Whole electrons as constraints: the phosphinomethyl cation (H₂CPH₂⁺) as the C–P bond stretches, (8e, 8o)

The model geometry is planar C2v, with these bond lengths in Å: C–P 1.63; C–H1, C–H2 1.09; P–H3, P–H4 1.40. Angles: H1–C–P 121°, H3–P–C 121°. From there C–P is set to r = 1.63, 3.3, 4.1 and 5.2 Å, the pieces moving rigidly. At each point H is the Coulomb Hamiltonian of 8 electrons in the 8 active orbitals of a ¹A₁ CASSCF/cc-pVDZ solution, with 8 inner orbitals (5 a₁, 1 b₁, 2 b₂) kept full. This finite model is defined by its integrals in double precision, and its lower bounds say nothing about the continuum.

The active orbitals are rotated to diagonalize their Löwdin population on one side of the bond, A (C, H1 and H2), assigned to A if that exceeds ½, and made natural within each side. At 5.2 Å, A has orbitals 1 and 2 of these (C2v labels):
1 (b₁): C 2pπ
2 (a₁): on C; C 2p 76%, C 2s 20%
3 (a₁): σ(P–H); P 3s 58%, H3/H4 1s 31%
4 (b₂): σ(P–H); P 3p 49%, H3/H4 1s 48%
5 (a₁): on P; P 3p 69%, P 3s 20%
6 (b₁): P 3pπ
7 (a₁): σ*(P–H); H3/H4 1s 52%, P 3p 25%
8 (b₂): σ*(P–H); H3/H4 1s 49%, P 3p 48%

E(r) is H's lowest singlet eigenvalue, in millihartree (mEh) from −380.700 hartree, and the stretching energy is E(5.2 Å) − E(1.63 Å). Do the density-matrix lower bounds share out fractions of an electron, and what does it buy to forbid that?

Energy bounds are rounded outwards (lower ones down, upper ones up). The gaps and percentages that follow come from the printed numbers.

⟨H⟩ is linear in the one- and two-electron density matrices (the moments), so its minimum under conditions that every state obeys is a lower bound, here certified in interval arithmetic. The minimizing moments are called the optimum. With annihilators a, occupations n = a†a and their total N, ⟨B†B⟩ ≥ 0 for any linear combination B of monomials aa (D), a†a† (Q) or a†a (G). For aaa (T1) or a†aa (T2), the three-electron terms cancel in ⟨B†B + BB†⟩ ≥ 0. The moments are spin-invariant, and obey the sum rules ⟨X(N − 8)⟩ = ⟨XS_z⟩ = 0 for X = 1 or a†a.

A count K, meaning a sum of occupations with integer coefficients, has integer eigenvalues, so ⟨(K − j)(K − j − 1)⟩ ≥ 0 for every whole j. This cut is linear in the moments. It says that if ⟨K⟩ has the fractional part f, then K's variance is at least f(1 − f), where G only asks for 0.

Full CI gives a numerically exact trial state Ψ, and a stretching energy of 217.987 mEh. Each lower bound below is followed by its gap to the trial energy, as a share of that. N_A counts the active electrons on A, and is listed by its mean and variance (rounded and uncertified). A ! marks a variance that no state could have.
r | E ≤ | N_A in Ψ | E ≥ by DQG | its N_A | E ≥ by DQG+T1+T2 | its N_A
1.63 Å | −0.112 | 2.000, 0.598 | −17.12 (7.8%) | 2.003, 0.568 | −0.432 (0.15%) | 2.000, 0.595
3.3 Å | 201.11 | 1.909, 0.098 | 173.0 (13%) | 1.797, 0.069 ! | 197.22 (1.8%) | 1.840, 0.079 !
4.1 Å | 214.809 | 1.989, 0.011 | 183.9 (14%) | 1.739, 0.019 ! | 207.66 (3.3%) | 1.828, 0.011 !
5.2 Å | 217.875 | 2.000, 0.000 | 182.1 (16%) | 1.702, 0.012 ! | 206.29 (5.3%) | 1.792, 0.004 !
So at 5.2 Å, DQG and DQG+T1+T2 share the charge between the sides as no state or mixture of states could.

At 5.2 Å, Ψ has the leading weights |11221100⟩ 0.971, |11111111⟩ 0.0047, |11201120⟩ 0.0044, |11121110⟩ 0.0037 (digits are occupations), and the mean occupations 1.00, 1.00, 1.98, 1.97, 1.00, 1.00, 0.03, 0.02. The DQG optimum has 0.52, 1.18, 1.97, 1.96, 1.47, 0.82, 0.04, 0.03. A search over coefficients 0 and ±1 now adds, at first one at a time, cuts that are violated by over 0.001 (n with no arrow counts both spins). Each line describes the optimum under the cuts above it, only the first few are shown, and a sum marked ≈ was taken before rounding. From DQG, each line's cut is the best of up to six tried, except an opening one for N_A.

From DQG, where E ≥ 182.1:
K = N_A = n₁ + n₂ has the mean 0.520 + 1.182 ≈ 1.702 and, from its terms' variances and covariances, the variance 0.268 + 0.166 + 2(−0.211) ≈ 0.012, below 0.702×0.298 = 0.209 (in Ψ, 2.000 and 0.000). Imposing ⟨(K − 1)(K − 2)⟩ ≥ 0 gives E ≥ 201.31, with 54% of the gap closed.
K = n₂ + n₃ + n₄↑ + n₅ + n₇ + n₈ − n₁ has the mean 4.039 and the variance 0.005, below 0.039×0.961 = 0.037 (in Ψ, 4.016 and 0.016). Imposing ⟨(K − 4)(K − 5)⟩ ≥ 0 gains next to nothing.
K = n₃↑ + n₆↑ + n₈↓ − n₃↓ − n₈↑ has the mean 0.495 and the variance 0.238, below 0.495×0.505 = 0.250 (in Ψ, 0.500 and 0.269). Imposing ⟨K(K − 1)⟩ ≥ 0 gives E ≥ 201.67, with 55% of the gap closed so far.

From DQG+T1+T2, where E ≥ 206.29:
K = N_A = n₁ + n₂ has the mean 1.792 and the variance 0.004, below 0.792×0.208 = 0.165 (in Ψ, 2.000 and 0.000). Imposing ⟨(K − 1)(K − 2)⟩ ≥ 0 gives E ≥ 217.479, with 97% of the gap closed.

At 3.3 Å, the orbitals are 1 [C 2pπ, b₁], 2 [on C, a₁], 3 [σ(P–H), a₁], 4 [σ(P–H), b₂], 5 [on P, a₁], 6 [P 3pπ, b₁], 7 [σ*(P–H), a₁] and 8 [σ*(P–H), b₂], with the first 2 on A. Ψ has the leading weights |11221100⟩ 0.867, |10222100⟩ 0.091, |12220100⟩ 0.0069, |11111111⟩ 0.0044, and the mean occupations 1.00, 0.91, 1.98, 1.97, 1.09, 1.00, 0.03, 0.02. The DQG optimum has 0.91, 0.89, 1.97, 1.96, 1.22, 0.99, 0.04, 0.03.

From DQG, where E ≥ 173.0:
K = N_A = n₁ + n₂ has the mean 0.905 + 0.892 ≈ 1.797 and, from its terms' variances and covariances, the variance 0.091 + 0.161 + 2(−0.092) ≈ 0.069, below 0.797×0.203 = 0.162 (in Ψ, 1.909 and 0.098). Imposing ⟨(K − 1)(K − 2)⟩ ≥ 0 gives E ≥ 177.8, with 17% of the gap closed.
K = n₂ + n₃ + n₄↑ + n₅ + n₇ + n₈ − n₁ − n₆ has the mean 3.077 and the variance 0.018, below 0.077×0.923 = 0.071 (in Ψ, 3.017 and 0.024). Imposing ⟨(K − 3)(K − 4)⟩ ≥ 0 gains next to nothing.
K = n₁ + n₄↑ + n₆ has the mean 2.954 and the variance 0.023, below 0.954×0.046 = 0.044 (in Ψ, 2.984 and 0.017). Imposing ⟨(K − 2)(K − 3)⟩ ≥ 0 gives E ≥ 177.9, with 17% of the gap closed so far.
K = n₃↑ + n₆↑ + n₈↓ − n₃↓ − n₈↑ has the mean 0.497 and the variance 0.239, below 0.497×0.503 = 0.250 (in Ψ, 0.502 and 0.269). Imposing ⟨K(K − 1)⟩ ≥ 0 gives E ≥ 178.1, with 18% of the gap closed so far.

From DQG+T1+T2, where E ≥ 197.22:
K = N_A = n₁ + n₂ has the mean 1.840 and the variance 0.079, below 0.840×0.160 = 0.134 (in Ψ, 1.909 and 0.098). Imposing ⟨(K − 1)(K − 2)⟩ ≥ 0 gives E ≥ 198.66, with 37% of the gap closed.
K = n₁ + n₃↑ + n₆ has the mean 2.9838 and the variance 0.0144, below 0.9838×0.0162 = 0.0159 (in Ψ, 2.9902 and 0.0108). Imposing ⟨(K − 2)(K − 3)⟩ ≥ 0 gains next to nothing.

The lower bounds after up to 52 such cuts each (at most 12 a round), with the share of each gap that the cut for N_A alone closes, and that all of them close (– if the search found none violated by over 0.001 at the start, or there was no gap):
r | DQG and cuts | N_A alone | all cuts | DQG+T1+T2 and cuts | N_A alone | all cuts
1.63 Å | −16.95 (7.7%) | – | 1.0% | −0.432 (0.15%) | – | –
3.3 Å | 178.3 (10%) | 17% (E ≥ 177.8) | 19% | 198.66 (1.1%) | 37% (E ≥ 198.66) | 37%
4.1 Å | 197.77 (7.8%) | 43% (E ≥ 197.12) | 45% | 214.140 (0.31%) | 91% (E ≥ 214.140) | 91%
5.2 Å | 202.00 (7.3%) | 54% (E ≥ 201.31) | 56% | 217.479 (0.18%) | 97% (E ≥ 217.479) | 97%

At 5.2 Å, DQG with cuts (9.7 s, the whole search included) is still looser than DQG+T1+T2 without (2.1 s). In this orbital space the stretching energy is at least 182.1 − (−0.112) = 182.212 mEh by DQG, and at least 217.479 − (−0.112) = 217.591 by DQG+T1+T2 and cuts.